Weighted clusters for the spin-1/2 Heisenberg model on the pendant-spin trillium lattice, J = (1, 1)

Spins 1/2 sit on the infinite trillium lattice with one extra site hanging from every site. Its 3D cell has eight sites (A1 to A4, B1 to B4), and A2(0,0,−1) is A2 shifted by (0,0,−1) cells. Each cell's 16 bonds form two symmetry classes:
class 1, J₁ = 1: A1–A2, A1–A2(0,0,−1), A1–A3, A1–A3(0,1,0), A1–A4, A1–A4(1,0,0), A2–A3, A2–A3(1,0,0), A2–A4(1,0,1), A2–A4(1,−1,1), A3–A4(0,−1,0), A3–A4(0,−1,1) (making a connected net)
class 2, J₂ = 1: A1–B1, A2–B2, A3–B3, A4–B4 (to the pendant sites, making dimers)
H = Σ J Sᵢ·Sⱼ counts each bond once, with ħ = 1. Bound the ground-state energy per site, e.

Bounds are rounded outwards (lower ones down, upper ones up), and a tiny safety margin can shift even round values. Unless stated otherwise, gaps and percentages come from the printed numbers.

Let c₁, c₂ be the means of ⟨S·S⟩ over each class. Then e = 1.5 c₁ + 0.5 c₂. Adding angular momenta shows 3c₁ + c₂ ≥ −3/2 on a four-arm star (A1, A2, A3, A4, B1). Multiplying by 0.5 gives e ≥ −0.7500.

Any state bounds e from above. These repeat a unit along the given cell vectors, perhaps with commuting or disjoint gates on top, so that interval arithmetic can evaluate them on the infinite lattice.
optimized unit | repeated by | e ≤
24 unentangled spins | (1,0,0) (0,1,0) (0,0,3) | −0.3125 + 10⁻⁶
24 spins with 48 commuting gates exp(−iθSᶻSᶻ), one a bond, in local axes | (1,0,0) (0,1,0) (0,0,3) | −0.4319
one 16-site cluster | (1,0,0) (0,1,1) (0,1,−1) | −0.4337
one 14-site and one 10-site cluster joined by three 4-site gates | (1,0,0) (0,1,0) (0,0,3) | −0.4438

For Anderson's cluster bound, spread one cell's total couplings, 12 for c₁ and 4 for c₂, over the matching terms in a cluster, to make an operator W. Averaged over its symmetry copies, ⟨W⟩ = 8e in the ground state, so e ≥ λ/8 for its lowest eigenvalue λ. The weights can be tuned, and other terms added with weights that cancel over equivalent places, since neither changes that average. These are six of 41 clusters tried with tuned weights, each the best trade-off of bound and simplicity in its size range, except V, picked as a weaker contrast:
I, a class-2 bond with three of its six neighbours: A1, B1, A2(0,0,−1), A4(1,0,0), A3
II, A1 with its seven neighbours: A1, B1, A2, A3, A4, A2(0,0,−1), A3(0,1,0), A4(1,0,0)
III, A1 with its seven neighbours and three further sites: A1, A2(0,0,−1), A4(1,0,0), A2, A3, A3(0,1,0), A4, B1, B2(0,0,−1), B2, B3
IV, a class-1 bond with its eleven neighbours: A1, A2, A3, A4(1,0,0), A4(1,0,1), A1(0,0,1), A2(0,0,−1), A3(1,0,0), A3(0,1,0), A4, A4(1,−1,1), B1, B2
V, A1 with six of its seven neighbours and six further sites: A1, A2, A3, A4, A2(0,0,−1), A3(0,1,0), A4(1,0,0), B2, B3, B4, B2(0,0,−1), B3(0,1,0), B4(1,0,0)
VI, A1 with its seven neighbours and six further sites: A1, B1, A2, A3, A4, A2(0,0,−1), A3(0,1,0), A4(1,0,0), A2(0,1,0), A3(0,0,−1), A4(0,−1,0), A2(−1,0,−1), A3(1,1,0), A4(1,0,1)

The table has certified lower bounds on e, with the number of free weights in brackets. The gap is from a row's best bound to the best trial state's energy, relative to that energy's magnitude, 0.4438.
cluster | sites | bonds by class | equal weights | tuned weights | added pair terms | added four-site terms | gap | seconds
I | 5 | 4+1 | −0.7254 | −0.6003 (3) | −0.5890 (5) | −0.5888 (7) | 33% | <0.1
II | 8 | 9+1 | −0.7501 | −0.5412 (1) | none free | none free | 22% | 0.2
III | 11 | 9+4 | −0.6217 | −0.5297 (11) | −0.5223 (42) | not run | 18% | 2
IV | 13 | 15+2 | −0.6930 | −0.5265 (7) | −0.5184 (25) | not run | 17% | 2
V | 13 | 9+6 | −0.5920 | −0.5914 (1) | −0.5914 (2) | −0.5903 (3) | 33% | 2
VI | 14 | 21+1 | −0.7735 | −0.5407 (3) | −0.5263 (7) | not run | 19% | 5
On IV, tuned weights close 67% of the gap from −0.6930 and added pair terms 3.3%. The 11 sites of III beat the 13 of V by 0.068.

Number the sites of IV from 1 to 13. Each row's terms share its weight evenly.
for | terms | equal weight | mean in a ground state of that W | tuned weight
c₁ | 1–2 | 0.8 | −0.049 | 1.92
c₁ | 1–3, 2–3 | 1.6 | −0.147 | 2.47
c₁ | 1–4, 2–5 | 1.6 | 0.000 | 1.63
c₁ | 1–7, 2–6 | 1.6 | 0.000 | 1.63
c₁ | 1–9, 2–8 | 1.6 | 0.000 | 1.63
c₁ | 1–10, 2–11 | 1.6 | 0.000 | 1.63
c₁ | 4–7, 5–6 | 1.6 | −0.750 | 0.55
c₁ | 8–11, 9–10 | 1.6 | −0.750 | 0.54
c₂ | 1–12, 2–13 | 4 | −0.718 | 4
Equal weights let c₁ be −0.750 on 8–11 but 0.000 on the equivalent 1–4. Tuning gives these two terms the weights 0.27 and 0.82, and both means become −0.158 in a mixture of the tuned W's lowest states. For total Sᶻ = 1/2, 3/2, 5/2, 7/2, 9/2, W's lowest levels are −4.2116, −4.2116, −4.2115, −4.1799, −4.1106, and no other sector goes below the least of them. With these rounded weights, interval Cholesky factorization proves W ≥ −4.2116, so e ≥ −0.5265.

That optimum still tells apart operators that the lattice makes equivalent. Added terms equalize the sets (a), (b) and (c) in turn, each the best of up to four tried, using 15 of the 18 further free weights.
set | added terms | mean just before its turn | weight
(a) | S·S on 1–5, 2–4 | 0.071 | −0.15
(a) | S·S on 1–8, 2–9 | 0.071 | 0.19
(a) | S·S on 3–6, 3–7 | 0.081 | −0.13
(a) | S·S on 3–10, 3–11 | 0.081 | 0
(a) | S·S on 4–8, 5–9 | −0.098 | −0.1
(a) | S·S on 4–9, 5–8 | 0.148 | 0.15
(a) | S·S on 6–9, 7–8 | −0.098 | −0.09
(a) | S·S on 6–11, 7–10 | 0.148 | 0.13
(b) | S·S on 1–6, 2–7 | 0.100 | −0.35
(b) | S·S on 3–8, 3–9 | 0.140 | 0.2
(b) | S·S on 4–5 | 0.043 | −0.03
(b) | S·S on 4–10, 5–11 | 0.175 | 0.18
(c) | S·S on 1–13, 2–12 | 0.120 | −1.07
(c) | S·S on 3–12, 3–13 | 0.125 | −0.74
(c) | S·S on 4–12, 5–13 | 0.131 | 0.51
(c) | S·S on 6–13, 7–12 | 0.129 | 0.49
(c) | S·S on 8–13, 9–12 | 0.130 | 0.39
(c) | S·S on 10–12, 11–13 | 0.128 | 0.42
The nine earlier weights are now 1.38, 2.36, 1.97, 1.73, 1.96, 1.78, 0.45, 0.37, 4. With this rounding, W ≥ −4.1530, so e ≥ −0.5192, a gain of 0.0073. With unrounded weights, the three steps bring 63%, 25% and 11% of the gain (99% in all, owing to rounding). The table's −0.5184 comes from a separate certificate, with all 25 free weights tuned to seven decimals.

The best lower bound is the table's entry for IV with added pair terms, whose certificate isn't printed. So −0.5184 ≤ e ≤ −0.4438, which is 0.1313 to 0.2059 below the unentangled state's −0.3125. Diagonalizing 16 sites with periods (1,1,0) (1,0,1) (0,1,1) gives an uncertified −0.4610.
uncertified mean | optimum of cluster IV | best trial state | difference × coefficient in e
c₁ | −0.1559 | −0.1079 | 0.0720
c₂ | −0.5690 | −0.5642 | 0.0024
The last column adds up to 0.0744, which differs from cluster IV's gap of 0.0746 owing to rounding.

Retuning cluster IV, without added terms, at other values of J₂ gives these bounds, beside its uncertified means:
J₂ | e ≥ | c₁ | c₂
0.25 | −0.3465 | −0.21 | −0.29
0.5 | −0.3944 | −0.18 | −0.47
0.75 | −0.4572 | −0.17 | −0.53
1.25 | −0.6012 | −0.14 | −0.61
1.5 | −0.6796 | −0.13 | −0.64
2 | −0.8443 | −0.11 | −0.67
Used as a trial state at another J₂, the original ground state has energy e + (0.5 c₂)(J₂ − 1), which can't be below that row's bound. Since e ≤ −0.4438, J₂ = 0.25 gives c₂ ≤ (−0.3465 + 0.4438)/(−0.375) ≤ −0.259.